A sum of squares for the extended Hubbard model on a square

The operator cᵢσ removes an electron of spin σ, with nᵢσ = c†ᵢσcᵢσ and nᵢ = nᵢ↑ + nᵢ↓. Summing over both spins, over all sites and over the bonds 1–2, 1–4, 2–3, 3–4, H = −Σ t(c†ᵢσcⱼσ + h.c.) + Σ U nᵢ↑nᵢ↓ + Σ V nᵢnⱼ. There are N particles. Enclose the lowest eigenvalue E₀ for
  t = 2; U = 3; V = 2; N = 4

The aim is to write the energy as a constant plus squares A†A, whose means cannot be negative. H is unchanged by complex conjugation, ↑ ↔ ↓ and the site permutations (1 2 3 4) and (1 3). Average the ground state over the group that these generate, and write ≃ between operators that then have equal means. Then H ≃ −32c†₁↑c₂↑ + 12n₁↑n₁↓ + 16n₁↑n₂↑ + 16n₁↑n₂↓. Take
  A₁ = 3c₁↑ − 2c₂↑ + 3c₃↑ − 2c₄↑ − n₁↓c₁↑ − 2n₄↓c₁↑
    A₁†A₁ = 9n₁↑ + 4n₂↑ + 9n₃↑ + 4n₄↑ − 5n₁↑n₁↓ − 8n₁↑n₄↓ + 4n₁↑n₁↓n₄↓ − (6c†₁↑c₂↑ − 9c†₁↑c₃↑ + 6c†₁↑c₄↑ + 6c†₂↑c₃↑ − 4c†₂↑c₄↑ + 6c†₃↑c₄↑ − 2n₁↓c†₁↑c₂↑ + 3n₁↓c†₁↑c₃↑ − 2n₁↓c†₁↑c₄↑ − 4n₄↓c†₁↑c₂↑ + 6n₄↓c†₁↑c₃↑ − 4n₄↓c†₁↑c₄↑ + h.c.) ≃ 26n₁↑ − 48c†₁↑c₂↑ + 26c†₁↑c₃↑ − 5n₁↑n₁↓ − 8n₁↑n₂↓ + 16n₁↑c†₁↓c₂↓ − 6n₁↑c†₁↓c₃↓ + 8n₁↑c†₂↓c₃↓ − 12n₂↑c†₁↓c₃↓ + 4n₁↑n₁↓n₂↑
  A₂ = 2c†₁↑ + 18c†₂↑ + 6c†₃↑ + 4c†₄↑ − 9n₁↑c†₂↑ − 6n₁↓c†₂↑ − 3n₂↓c†₂↑
    A₂†A₂ = 380 − 247n₁↑ − 180n₁↓ − 324n₂↑ − 99n₂↓ − 36n₃↑ − 16n₄↑ + 108n₁↑n₁↓ + 243n₁↑n₂↑ + 54n₁↑n₂↓ + 180n₁↓n₂↑ + 36n₁↓n₂↓ + 99n₂↑n₂↓ − 108n₁↑n₁↓n₂↑ − 54n₁↑n₂↑n₂↓ − 36n₁↓n₂↑n₂↓ − (18c†₁↑c₂↑ + 12c†₁↑c₃↑ + 8c†₁↑c₄↑ + 108c†₂↑c₃↑ + 72c†₂↑c₄↑ + 24c†₃↑c₄↑ − 54n₁↑c†₂↑c₃↑ − 36n₁↑c†₂↑c₄↑ − 12n₁↓c†₁↑c₂↑ − 36n₁↓c†₂↑c₃↑ − 24n₁↓c†₂↑c₄↑ − 6n₂↓c†₁↑c₂↑ − 18n₂↓c†₂↑c₃↑ − 12n₂↓c†₂↑c₄↑ + h.c.) ≃ 380 − 902n₁↑ − 316c†₁↑c₂↑ − 168c†₁↑c₃↑ + 207n₁↑n₁↓ + 279n₁↑n₂↑ + 234n₁↑n₂↓ + 72n₁↑c†₁↓c₂↓ + 24n₁↑c†₁↓c₃↓ + 108n₁↑c†₂↑c₃↑ + 72n₁↑c†₂↓c₃↓ + 72n₂↑c†₁↑c₃↑ + 48n₂↑c†₁↓c₃↓ − 198n₁↑n₁↓n₂↑
  A₃ = 2c†₄↑c₁↑ + 3c†₄↑c₃↑ − 3n₁↑n₄↑ − 3n₁↓n₄↑ − n₄↑n₄↓
    A₃†A₃ = 4n₁↑ + 9n₃↑ + 5n₁↑n₄↑ + 9n₁↓n₄↑ − 9n₃↑n₄↑ + n₄↑n₄↓ + 18n₁↑n₁↓n₄↑ + 6n₁↑n₄↑n₄↓ + 6n₁↓n₄↑n₄↓ + (6c†₁↑c₃↑ − 9n₁↑c†₃↑c₄↑ − 6n₁↓c†₁↑c₄↑ − 9n₁↓c†₃↑c₄↑ − 6n₄↑c†₁↑c₃↑ − 2n₄↓c†₁↑c₄↑ − 3n₄↓c†₃↑c₄↑ + h.c.) ≃ 13n₁↑ + 12c†₁↑c₃↑ + n₁↑n₁↓ − 4n₁↑n₂↑ + 9n₁↑n₂↓ − 22n₁↑c†₁↓c₂↓ − 18n₁↑c†₂↑c₃↑ − 18n₁↑c†₂↓c₃↓ − 12n₂↑c†₁↑c₃↑ + 30n₁↑n₁↓n₂↑
  (Σn − 4) ≃ −4 + 8n₁↑, whose mean is 0
Let W = 4A₁†A₁ + A₂†A₂ + 6A₃†A₃ + 90(Σn − 4), and compare it with the energy term by term:
operator | coefficient in W | in 16H
c†₁↑c₂↑ | 4·(−48) − 316 = −508 | −512
n₁↑n₁↓ | 4·(−5) + 207 + 6 = 193 | 192
n₁↑n₂↑ | 279 + 6·(−4) = 255 | 256
n₁↑n₂↓ | 4·(−8) + 234 + 6·9 = 256 | 256
n₁↑ | 4·26 − 902 + 6·13 + 90·8 = 0 | 0
c†₁↑c₃↑ | 4·26 − 168 + 6·12 = 8 | 0
n₁↑c†₁↓c₂↓ | 4·16 + 72 + 6·(−22) = 4 | 0
n₁↑c†₂↓c₃↓ | 4·8 + 72 + 6·(−18) = −4 | 0
n₁↑c†₁↓c₃↓ | 4·(−6) + 24 = 0 | 0
n₂↑c†₁↓c₃↓ | 4·(−12) + 48 = 0 | 0
n₁↑n₁↓n₂↑ | 4·4 − 198 + 6·30 = −2 | 0
n₁↑c†₂↑c₃↑ | 108 + 6·(−18) = 0 | 0
n₂↑c†₁↑c₃↑ | 72 + 6·(−12) = 0 | 0
1 | 380 + 90·(−4) = 20 | 0
So 16H ≃ W − 20 − 4c†₁↑c₂↑ − 8c†₁↑c₃↑ − n₁↑n₁↓ + n₁↑n₂↑ − 4n₁↑c†₁↓c₂↓ + 4n₁↑c†₂↓c₃↓ + 2n₁↑n₁↓n₂↑. As ⟨W⟩ ≥ 0 and products of n's have means in [0, 1] and the other terms in [−½, ½], E₀ ≥ (−20 − 2 − 4 − 1 − 2 − 2)/16 = −31/16 = −1.9375.

For an upper bound, fill the orthogonal orbitals (4, 3, 4, 3) and (1, 0, −1, 0) with both spins. Then γᵢⱼ = ⟨c†ᵢcⱼ⟩ for one spin is the sum of vᵢvⱼ/|v|² over the orbitals v, so γ₁₁ = γ₃₃ = 41/50, γ₂₂ = γ₄₄ = 9/50, γ₁₂ = γ₁₄ = γ₂₃ = γ₃₄ = 6/25. By Wick's theorem, ⟨nᵢnⱼ⟩ = γᵢᵢγⱼⱼ − γᵢⱼ², without the last term for opposite spins, so ⟨n₁↑n₁↓⟩ = ⟨n₃↑n₃↓⟩ = 1681/2500, ⟨n₂↑n₂↓⟩ = ⟨n₄↑n₄↓⟩ = 81/2500, ⟨n₁↑n₂↑⟩ = ⟨n₁↓n₂↓⟩ = ⟨n₁↑n₄↑⟩ = ⟨n₁↓n₄↓⟩ = ⟨n₂↑n₃↑⟩ = ⟨n₂↓n₃↓⟩ = ⟨n₃↑n₄↑⟩ = ⟨n₃↓n₄↓⟩ = 9/100, ⟨n₁↑n₂↓⟩ = ⟨n₁↓n₂↑⟩ = ⟨n₁↑n₄↓⟩ = ⟨n₁↓n₄↑⟩ = ⟨n₂↑n₃↓⟩ = ⟨n₂↓n₃↑⟩ = ⟨n₃↑n₄↓⟩ = ⟨n₃↓n₄↑⟩ = 369/2500. This gives −32·(6/25) = −192/25 from the hopping and 6·(1681/2500) + 6·(81/2500) + 16·(9/100) + 16·(369/2500) = 5019/625 from the interaction. So ⟨H⟩ = 0.3504.

Hence −1.9375 ≤ E₀ ≤ 0.3504, a gap of 30% of the energy that the trial state gains by hopping (7.68). Numerically (uncertified) E₀ ≈ 0.2313, so the lower bound has 95% of the slack. Of the unrounded lower bound's slack in the ground state, in shares rounded to add up, the squares in turn hold 17%, 21%, 34%, and the leftover terms 28%.